A sum of squares for the cluster model in a field on an infinite triangular tube

Each site has a spin ½ with Pauli matrices X, Y, Z, and a string is a product of these. H is the sum of h over all shifts of the site numbers by multiples of 3. Enclose the ground-state energy per cell, e₀, for
  h = −2Z₁X₄Z₅Z₆Z₇ − 2Z₂Z₄X₅Z₆Z₈ − Z₃Z₄Z₅X₆Z₉ − Y₁ − Y₂ − 3Y₃

Bounds are rounded outwards (lower ones down, upper ones up). Unless stated otherwise, percentages come from the rounded numbers as printed.

Giving each term its own lowest eigenvalue, e₀ ≥ −10. The aim is to write the energy as a constant plus squares A†A, whose means cannot be negative. H is unchanged by shifts. Average the ground state over them, and write ≃ between operators that then have equal means. In A†A, two strings with real coefficients leave a cross term only if they commute, and a relative factor i reverses that. Take
  A₁ = 2 − 2Z₁X₄Z₅Z₆Z₇ − Y₆ − iZ₁X₄Z₅Z₆X₇
    A₁†A₁ = 10 − 8Z₁X₄Z₅Z₆Z₇ − 4Y₆ − 4Y₇ − 2Z₁X₄Z₅X₆X₇ ≃ 10 − 8Z₁X₄Z₅Z₆Z₇ − 4Y₃ − 4Y₁ − 2Z₁X₄Z₅X₆X₇
  A₂ = 6 − 6Z₃Z₄Z₅X₆Z₉ − 6Y₆ + 2iZ₁X₄Z₅Z₆X₇ + 3iX₂Z₄X₅Z₆Z₈
    A₂†A₂ = 121 − 72Z₃Z₄Z₅X₆Z₉ − 72Y₆ + 24Z₁X₄Z₅X₆X₇ + 36X₂Z₄X₅X₆Z₈ + 12Z₁X₂Y₄Y₅X₇Z₈ ≃ 121 − 72Z₃Z₄Z₅X₆Z₉ − 72Y₃ + 24Z₁X₄Z₅X₆X₇ + 36X₂Z₄X₅X₆Z₈ + 12Z₁X₂Y₄Y₅X₇Z₈
  A₃ = 6 − 6Z₂Z₄X₅Z₆Z₈ − 3Y₆ + iZ₁X₄Z₅Z₆X₇ − 3iX₂Z₄X₅Z₆Z₈
    A₃†A₃ = 91 − 72Z₂Z₄X₅Z₆Z₈ − 36Y₆ − 36Y₂ + 6Z₁X₄Z₅X₆X₇ − 18X₂Z₄X₅X₆Z₈ − 6Z₁X₂Y₄Y₅X₇Z₈ ≃ 91 − 72Z₂Z₄X₅Z₆Z₈ − 36Y₃ − 36Y₂ + 6Z₁X₄Z₅X₆X₇ − 18X₂Z₄X₅X₆Z₈ − 6Z₁X₂Y₄Y₅X₇Z₈
Let W = 18A₁†A₁ + A₂†A₂ + 2A₃†A₃, and compare it with the energy term by term:
operator | coefficient in W | in 72h
Z₁X₄Z₅Z₆Z₇ | 18·(−8) = −144 | −144
Z₂Z₄X₅Z₆Z₈ | 2·(−72) = −144 | −144
Z₃Z₄Z₅X₆Z₉ | −72 | −72
Y₁ | 18·(−4) = −72 | −72
Y₂ | 2·(−36) = −72 | −72
Y₃ | 18·(−4) − 72 + 2·(−36) = −216 | −216
Z₁X₄Z₅X₆X₇ | 18·(−2) + 24 + 2·6 = 0 | 0
X₂Z₄X₅X₆Z₈ | 36 + 2·(−18) = 0 | 0
Z₁X₂Y₄Y₅X₇Z₈ | 12 + 2·(−6) = 0 | 0
1 | 18·10 + 121 + 2·91 = 483 | 0
So 72h ≃ W − 483. As ⟨W⟩ ≥ 0, e₀ ≥ −161/24 ≥ −6.7084.

For an upper bound, start from the uniform mixture with Z₁X₄Z₅Z₆Z₇ = Z₂Z₄X₅Z₆Z₈ = Z₃Z₄Z₅X₆Z₉ = 1, repeated every three sites. With c = cos θ and s = sin θ, U = exp(iθG/2) has U†PU = cP + i·sPG if P anticommutes with G. Apply U, with all its repeats, for
  G = Z₂Z₄X₅X₆Z₈, c₁ = 12/13, s₁ = 5/13
Only products of the fixed strings have nonzero means in the starting state, so ⟨Z₁X₄Z₅Z₆Z₇⟩ = ⟨Z₂Z₄X₅Z₆Z₈⟩ = c₁ = 12/13, ⟨Z₃Z₄Z₅X₆Z₉⟩ = c₁³ = 1728/2197, ⟨Y₁⟩ = ⟨Y₂⟩ = 0, ⟨Y₃⟩ = s₁ = 5/13. This gives ⟨h⟩ = −2·(12/13) − 2·(12/13) − 1728/2197 − 3·(5/13) ≤ −5.6326.

Hence −6.7084 ≤ e₀ ≤ −5.6326, a gap of 19% of the trial energy's depth below the spectrum's mean (at 0). A ring of 12 sites gives −5.925 (uncertified). Of the unrounded lower bound's slack in that ring, in shares rounded to add up, the squares in turn hold 20%, 57%, 23%.